Concavity between exact solutions for a cosh-type well in three-dimensional hyperbolic space

(a) A particle in three-dimensional hyperbolic space of curvature −1 has H = −∇² + V with V = cosh⁴r − (23/3) cosh²r (ħ²/2m = 1), where r is the distance from a fixed point. E₀ is its lowest energy. Enclose E₀ using nearby potentials whose lowest states are known in closed form.
(b) As in (a), with V = 4 cosh⁴r − (52/3) cosh²r.
(c) As in (a), with V = 9 cosh⁴r − 29 cosh²r.

Bounds, including those on roots, are rounded outwards (lower ones down, upper ones up). Gaps and percentages come from the rounded numbers as printed.

(a) The ground state has no node, so work among radial states. Here ∇²ψ = ψ″ + 2ψ′ coth r, with weight sinh²r. Put y = sech²r ∈ (0, 1], so that y′ = −2y tanh r, tanh²r = 1 − y and V = 1/y² − 23/(3y).

Let λ be the coefficient of 1/y in V, here −23/3. The lowest level E(λ) is a minimum of linear functions, so it is concave. With φ = e^(−(1/2)cosh²r),
  Hφ = [(λ + 5)/y − 1]φ
  H((1/y)φ) = [(λ + 9)/y² − 13/y + 2]φ
  H((1/y²)φ) = [(λ + 13)/y³ − 33/y² + 12/y]φ
At λ = −4N − 5, H keeps polynomials of degree N in 1/y, times φ. The N + 1 eigenfunctions so found have at most N nodes, so they are the lowest.

N = 0, λ = −5: E = −1.

N = 1, λ = −9: the matrix [[−1, 2], [−4, −13]] has the characteristic polynomial E² + 14E + 21, with lowest root −7 − 2√7, between −12.2916 and −12.2915.

N = 2, λ = −13: the matrix [[−1, 2, 0], [−8, −13, 12], [0, −4, −33]] has the characteristic polynomial E³ + 47E² + 539E + 1005, with lowest root between −30.3122 and −30.3121.

The chord from N = 0 to 1 lies under the curve, so E₀ ≥ (1/3)(−1) + (2/3)(−12.2916) ≥ −8.5278. The chord from N = 2 to 1, continued, lies over it: E₀ ≤ (4/3)(−12.2915) − (1/3)(−30.3122) ≤ −6.2846.

A rough trial state does no better. Take ψ = (1 − y)φ with φ = sech⁵r, so that ψ′/φ = (7y − 5) tanh r. Averaging over the normalized φ², ⟨yⁿ⁺¹⟩/⟨yⁿ⟩ = 2(n + 4)/(2n + 11), so ⟨1/y²⟩ = 21/8, ⟨1/y⟩ = 3/2, ⟨y⟩ = 8/11, ⟨y²⟩ = 80/143 and ⟨y³⟩ = 64/143. Then
  norm = ⟨1 − 2y + y²⟩ = 1 − 16/11 + 80/143 = 15/143
  kinetic = ⟨25 − 95y + 119y² − 49y³⟩ = 25 − 760/11 + 9520/143 − 3136/143 = 79/143
  potential = ⟨1/y² − 29/(3y) + 49/3 − 23y/3⟩ = 21/8 − 29/2 + 49/3 − 184/33 = −295/264
and E₀ ≤ (79/143 − 295/264)/(15/143) = −1939/360 < −5.3861.

So −8.5278 ≤ E₀ ≤ −6.2846, a gap of 33% of the zero-point energy (6.77). Numerically (uncertified) E₀ ≈ −7.92787. On the same scale the lower bound misses it by 8.9%, and the upper bounds −6.2846 and −5.3861 by 24% and 38%.

(b) Put y = sech²r ∈ (0, 1], so that y′ = −2y tanh r, tanh²r = 1 − y and V = 4/y² − 52/(3y).

Let λ be the coefficient of 1/y in V, here −52/3. With φ = e^(−cosh²r),
  Hφ = [(λ + 12)/y − 2]φ
  H((1/y)φ) = [(λ + 20)/y² − 18/y + 2]φ
  H((1/y²)φ) = [(λ + 28)/y³ − 42/y² + 12/y]φ
At λ = −8N − 12, H keeps polynomials of degree N in 1/y, times φ.

N = 0, λ = −12: E = −2.

N = 1, λ = −20: the matrix [[−2, 2], [−8, −18]] has the characteristic polynomial E² + 20E + 52, with lowest root −10 − 4√3, between −16.9283 and −16.9282.

N = 2, λ = −28: the matrix [[−2, 2, 0], [−16, −18, 12], [0, −8, −42]] has the characteristic polynomial E³ + 62E² + 1004E + 3048, with lowest root between −37.2339 and −37.2338.

The chord from N = 0 to 1 lies under the curve, so E₀ ≥ (1/3)(−2) + (2/3)(−16.9283) ≥ −11.9522. The chord from N = 2 to 1, continued, lies over it: E₀ ≤ (4/3)(−16.9282) − (1/3)(−37.2339) ≤ −10.1596.

A rough trial state does no better. Take ψ = (1 − 3y/4)φ with φ = sech⁶r, so that ψ′/φ = (6y − 6) tanh r. Averaging over the normalized φ², ⟨yⁿ⁺¹⟩/⟨yⁿ⟩ = 2(n + 5)/(2n + 13), so ⟨1/y²⟩ = 33/16, ⟨1/y⟩ = 11/8, ⟨y⟩ = 10/13, ⟨y²⟩ = 8/13 and ⟨y³⟩ = 112/221. Then
  norm = ⟨1 − 3y/2 + 9y²/16⟩ = 1 − 15/13 + 9/26 = 5/26
  kinetic = ⟨36 − 108y + 108y² − 36y³⟩ = 36 − 1080/13 + 864/13 − 4032/221 = 252/221
  potential = ⟨4/y² − 70/(3y) + 113/4 − 39y/4⟩ = 33/4 − 385/12 + 113/4 − 15/2 = −37/12
and E₀ ≤ (252/221 − 37/12)/(5/26) = −5153/510 < −10.1039.

So −11.9522 ≤ E₀ ≤ −10.1596, a gap of 25% of the zero-point energy (7.26). Numerically (uncertified) E₀ ≈ −11.51981. On the same scale the lower bound misses it by 6.0%, and the upper bounds −10.1596 and −10.1039 by 19% and 20%.

(c) Put y = sech²r ∈ (0, 1], so that y′ = −2y tanh r, tanh²r = 1 − y and V = 9/y² − 29/y.

Let λ be the coefficient of 1/y in V, here −29. With φ = e^(−(3/2)cosh²r),
  Hφ = [(λ + 21)/y − 3]φ
  H((1/y)φ) = [(λ + 33)/y² − 23/y + 2]φ
  H((1/y²)φ) = [(λ + 45)/y³ − 51/y² + 12/y]φ
At λ = −12N − 21, H keeps polynomials of degree N in 1/y, times φ.

N = 0, λ = −21: E = −3.

N = 1, λ = −33: the matrix [[−3, 2], [−12, −23]] has the characteristic polynomial E² + 26E + 93, with lowest root −13 − 2√19, between −21.7178 and −21.7177.

N = 2, λ = −45: the matrix [[−3, 2, 0], [−24, −23, 12], [0, −12, −51]] has the characteristic polynomial (E + 27)(E² + 50E + 237), with lowest root −25 − 2√97, between −44.6978 and −44.6977.

The chord from N = 0 to 1 lies under the curve, so E₀ ≥ (1/3)(−3) + (2/3)(−21.7178) ≥ −15.4786. The chord from N = 2 to 1, continued, lies over it: E₀ ≤ (4/3)(−21.7177) − (1/3)(−44.6978) ≤ −14.0576.

A trial state does better. Take ψ = (1 − 5y/6)φ with φ = sech⁷r, so that ψ′/φ = (15y/2 − 7) tanh r. Averaging over the normalized φ², ⟨yⁿ⁺¹⟩/⟨yⁿ⟩ = 2(n + 6)/(2n + 15), so ⟨1/y²⟩ = 143/80, ⟨1/y⟩ = 13/10, ⟨y⟩ = 4/5, ⟨y²⟩ = 56/85 and ⟨y³⟩ = 896/1615. Then
  norm = ⟨1 − 5y/3 + 25y²/36⟩ = 1 − 4/3 + 70/153 = 19/153
  kinetic = ⟨49 − 154y + 645y²/4 − 225y³/4⟩ = 49 − 616/5 + 1806/17 − 10080/323 = 1337/1615
  potential = ⟨9/y² − 44/y + 655/12 − 725y/36⟩ = 1287/80 − 286/5 + 655/12 − 145/9 = −1901/720
and E₀ ≤ (1337/1615 − 1901/720)/(19/153) = −84299/5776 < −14.5947.

So −15.4786 ≤ E₀ ≤ −14.5947, a gap of 11% of the zero-point energy (8.22). Numerically (uncertified) E₀ ≈ −15.14526. On the same scale the lower bound misses it by 4.1%, and the upper bounds −14.0576 and −14.5947 by 13% and 6.7%.